Bound states of a waveguide link with two leads

· · · A B C ·
← D · E F G H
· I J K L · ·
· · ↓ · · · ·

The lettered columns are 5, 4, 4, 3, 3 and 4 wide, and the rows, from the top, 5, 5 and 3 high. Each arrow continues its row or column to infinity. With hard walls, bound the eigenvalues λₙ of −∇² below the continuum.

Bounds are rounded outwards (lower ones down, upper ones up). Gaps and binding energies come from the printed numbers.

The leads are 4 and 5 wide, so the continuum's edge is π²/25 = 0.3947842. Hersch's method gives each shared border its own number p, and adds p∫ψ² over that border to the energy on one side and −p∫ψ² on the other, which changes nothing in total. Each piece then separates into intervals with these Robin coefficients at their ends (∞ at walls), and λ₁ is at least the lowest piece's level. The table gives each interval's two coefficients and its ground state, with rounded constants and coordinates measured within the piece, and adds up the exact levels, each rounded down.

piece | x ends: ground state | y ends: ground state | level ≥
A | (∞, −0.12): sin(0.297x) | (−0.07, ∞): sin(0.262(5−y)) | 0.087 + 0.068 = 0.155
B | (0.12, 0.16): cos(0.295x − 0.39) | (−0.07, ∞): sin(0.262(5−y)) | 0.086 + 0.068 = 0.154
C | (−0.16, ∞): sin(0.395(3−x)) | (−0.19, ∞): sin(0.0771(5−y)) | 0.156 + 0.005 = 0.161
D | (0.49, ∞): sin(0.474(5−x)) | (−0.3, ∞): sinh(0.258(5−y)) | 0.225 − 0.067 = 0.158
E | (∞, −0.08): sin(0.334x) | (0.23, 0.07): cos(0.222y − 0.80) | 0.111 + 0.049 = 0.160
F | (0.08, 0.21): cos(0.295x − 0.27) | (0.47, 0.07): sin(0.264y + 0.51) | 0.086 + 0.069 = 0.155
G | (−0.21, 0.5): sinh(0.0804(3−x) + 0.16) | (∞, 0.19): sin(0.402y) | −0.007 + 0.161 = 0.154
H | (−0.5, ∞): sinh(0.479(4−x)) | (∞, ∞): sin(πy/5) | −0.230 + 0.394 = 0.164
I | (∞, −0.54): sinh(0.535x) | (∞, 0.3): sin(0.665y) | −0.287 + 0.442 = 0.155
J | (0.54, −0.65): cosh(0.651x + 1.2) | (0.68, ∞): sin(0.766(3−y)) | −0.424 + 0.586 = 0.162
K | (0.65, −0.06): sin(0.243x + 0.36) | (∞, −0.23): sin(0.312y) | 0.058 + 0.097 = 0.155
L | (0.06, ∞): sin(0.559(3−x)) | (∞, −0.47): sinh(0.385y) | 0.312 − 0.149 = 0.163

The lead at D, with p = −0.49, has π²/25 − 0.49² ≥ 0.154 and the lead at J, with p = −0.68, has π²/16 − 0.68² ≥ 0.154. So λ₁ ≥ 0.154.

Cutting off a lead 1.5 widths down with a Robin wall of coefficient κ leaves a tail that costs at least its threshold minus κ². So λₙ is at least the smaller of that and the cut region's n-th level, which finite elements bound by Lehmann–Goerisch. The same functions, with tails that decay at the rate κ, give upper bounds. Binding is the edge minus the upper bound.

n | widest lead's κ | lower | upper | binding/edge | gap/binding
1 | 0.4792 | 0.165077 | 0.165079 | 58.2% | 0.00087%
2 | 0.1794 | 0.362583 | 0.362590 | 8.15% | 0.022%
3 | 0.1255 | 0.378981 | 0.379004 | 4.00% | 0.15%

Neumann cuts at the arrows' tails (Robin ones in narrower leads) leave level 4 at or above 0.4142, so exactly three levels lie below the edge. The maps give the trial probabilities in percent (uncertified), with the sign of ψ, or ± where both signs matter.

n = 1, with under 1% in the leads:
 ·  · 10 18  6  ·
<1  · 19 32 11  1
<1 <1  2  1  ·  ·

n = 2, with under 1% in the leads:
  ·   ·  −7 −21  −9   ·
 <1   · +25 ±16  ±2  <1
 <1  <1 +13  +7   ·   ·

n = 3, with 44% in the leads:
  ·   ·  <1  <1  <1   ·
+47   ·  <1  <1  <1  <1
 +9  <1  <1  <1   ·   ·